Consistent marginals for the spin-3/2 XXZ J₁–J₂ chain

Each site n ∈ ℤ has a spin Sₙ of length 3/2 (ħ = 1), and

H = Σₙ [−(SˣₙSˣₙ₊₁ + SʸₙSʸₙ₊₁) − 0.25 SᶻₙSᶻₙ₊₁ + 0.5 (SˣₙSˣₙ₊₂ + SʸₙSʸₙ₊₂) + 0.125 SᶻₙSᶻₙ₊₂].

Bound the ground-state energy per site, e, by requiring a cluster's density matrix to look translation invariant.

Gaps and percentages come from the printed, rounded numbers, unless stated otherwise.

On S₁S₂S₃, sharing each term equally among its copies gives

K = −(1/2) (Sˣ₁Sˣ₂ + Sʸ₁Sʸ₂ + Sˣ₂Sˣ₃ + Sʸ₂Sʸ₃) − (1/8) (Sᶻ₁Sᶻ₂ + Sᶻ₂Sᶻ₃) + (1/2) (Sˣ₁Sˣ₃ + Sʸ₁Sʸ₃) + (1/8) Sᶻ₁Sᶻ₃,

whose translates add up to H. The lowest sectors of K begin at −1.89874 for total Sᶻ = ±½ (12 states), −1.754 for ±3/2 (10) and −1.461 for ±5/2 (6). So e ≥ −1.8988 (bounds are verified and rounded outwards). Averaged over translations, the true state has the same reduced density matrix (marginal) on S₁S₂ and S₂S₃, and minimizing ⟨K⟩ under that condition raises the bound to −1.8775. To see what matters, each row below requires one more operator to have the same mean on all its copies in the cluster. Each was picked for its gain and simplicity, from up to 13 tried at that step.

operator | copies' means in the previous optimal density matrix | e ≥ | part of the full gain so far | lost if only this row is dropped (from unrounded values)
(Sᶻₙ)² | 0.95, 0.68, 0.95 | −1.8869 | 56% | 92%
Sᶻₙ(Sᶻₙ₊₁)³ | −0.53, −0.38 | −1.8866 | 57% | 43%
(Sᶻₙ)³Sᶻₙ₊₁ | −0.32, −0.62 | −1.8775 | 100% | 43%

The multipliers of these conditions add terms that cancel between translates. Rounded, they give the certificate

K′ = −0.5 (Sˣ₁Sˣ₂ + Sʸ₁Sʸ₂) − 0.5 (Sˣ₂Sˣ₃ + Sʸ₂Sʸ₃) − 0.125 Sᶻ₁Sᶻ₂ − 0.125 Sᶻ₂Sᶻ₃ + 0.5 (Sˣ₁Sˣ₃ + Sʸ₁Sʸ₃) + 0.125 Sᶻ₁Sᶻ₃ + 0.06 (Sᶻ₁)² − 0.12 (Sᶻ₂)² + 0.06 (Sᶻ₃)² − 0.03 Sᶻ₁(Sᶻ₂)³ + 0.03 Sᶻ₂(Sᶻ₃)³ + 0.03 (Sᶻ₁)³Sᶻ₂ − 0.03 (Sᶻ₂)³Sᶻ₃.

The lowest sectors of K′ begin at −1.8783 for total Sᶻ = ±½, −1.833 for ±3/2 and −1.674 for ±5/2. So e ≥ −1.8783. The last row's −1.8775 uses the multipliers before rounding, in a separate certificate.

On S₁…S₄, equal shares give −2.183, and equal marginals on S₁S₂S₃ and S₂S₃S₄ give −1.838.

operator | copies' means in the previous optimal density matrix | e ≥ | part of the full gain so far | lost if only this row is dropped (from unrounded values)
SˣₙSˣₙ₊₁ + SʸₙSʸₙ₊₁ | 2.39, −1.69, 2.39 | −1.856 | 95% | 3%
(Sᶻₙ)² | 0.71, 0.83, 0.83, 0.71 | −1.851 | 96% | 2%
(Sₙ·Sₙ₊₁)³ | 5.60, 4.86, 5.60 | −1.844 | 98% | 2%

Rounded, the multipliers of these conditions give

K″ = −0.25 (Sˣ₁Sˣ₂ + Sʸ₁Sʸ₂) − 0.5 (Sˣ₂Sˣ₃ + Sʸ₂Sʸ₃) − 0.25 (Sˣ₃Sˣ₄ + Sʸ₃Sʸ₄) − 0.25 Sᶻ₂Sᶻ₃ + 0.25 (Sˣ₁Sˣ₃ + Sʸ₁Sʸ₃) + 0.25 (Sˣ₂Sˣ₄ + Sʸ₂Sʸ₄) + 0.0625 Sᶻ₁Sᶻ₃ + 0.0625 Sᶻ₂Sᶻ₄.

The multiplier of (Sᶻₙ)² rounds to zero. The multiplier of (Sₙ·Sₙ₊₁)³ rounds to zero. The lowest sectors of K″ begin at −1.8655 for total Sᶻ = 0, −1.819 for ±1 and −1.701 for ±2. So e ≥ −1.866. The last row's −1.844 uses the multipliers before rounding, and the full −1.838 uses all the conditions, in separate certificates.

Matrix-product states of bond dimension χ give e ≤ −1.687 (χ = 2), −1.728 (χ = 4), −1.744 (χ = 8) and −1.747 (χ = 16 to 32). The best product state found has −1.6875, so the correlation energy is about 0.0595. The table's three lower bounds impose no condition, equal means for the terms of H, and equal marginals. The gap from the third to −1.747 is given relative to the correlation energy.

cluster | states | no condition | terms of H | marginals | gap | time
S₁S₂S₃ | 64 | −1.8988 | −1.8988 | −1.8775 | 219% | 0.1 s
S₁…S₄ | 256 | −2.183 | −1.853 | −1.838 | 153% | 0.3 s

Hence −1.838 ≤ e ≤ −1.747. The lower bound comes from the marginals on S₁…S₄, by a separate certificate that is not printed. On S₁…S₄, operators outside H close 14% of the gap left at −1.853.

uncertified mean | optimum on 3 spins | on 4 | trial state
SˣₙSˣₙ₊₁ + SʸₙSʸₙ₊₁ | 1.188 | 1.121 | 1.175
SᶻₙSᶻₙ₊₁ | −0.302 | −0.177 | −0.123
SˣₙSˣₙ₊₂ + SʸₙSʸₙ₊₂ | −1.422 | −1.433 | −1.170
SᶻₙSᶻₙ₊₂ | −0.429 | −0.351 | −0.148
(Sᶻₙ)² | 0.772 | 0.705 | 0.725
Sᶻₙ(Sᶻₙ₊₁)³ | −0.524 | −0.304 | −0.210
(Sᶻₙ)³Sᶻₙ₊₁ | −0.524 | −0.304 | −0.210

The optimum has entropy 1.98 bits on S₁S₂S₃ but 2.94 on S₁S₂, a drop that no translation-invariant state can have. On S₁…S₄ the drop is 1.8 bits.

With coefficient g on O = SᶻₙSᶻₙ₊₂, equal marginals within S₁…S₄ and freshly optimized trial states with χ ≤ 16 give:

g | e ≥ | e ≤ | product state | gap | ⟨O⟩ at the optimum | in the trial state
0.0625 | −1.817 | −1.738 | −1.688 | 158% | −0.315 | −0.130
0.125 | −1.838 | −1.747 | −1.6875 | 153% | −0.351 | −0.146
0.1875 | −1.861 | −1.756 | −1.688 | 154% | −0.391 | −0.162
0.25 | −1.887 | −1.767 | −1.688 | 152% | −0.434 | −0.180
0.375 | −1.947 | −1.792 | −1.688 | 149% | −0.540 | −0.224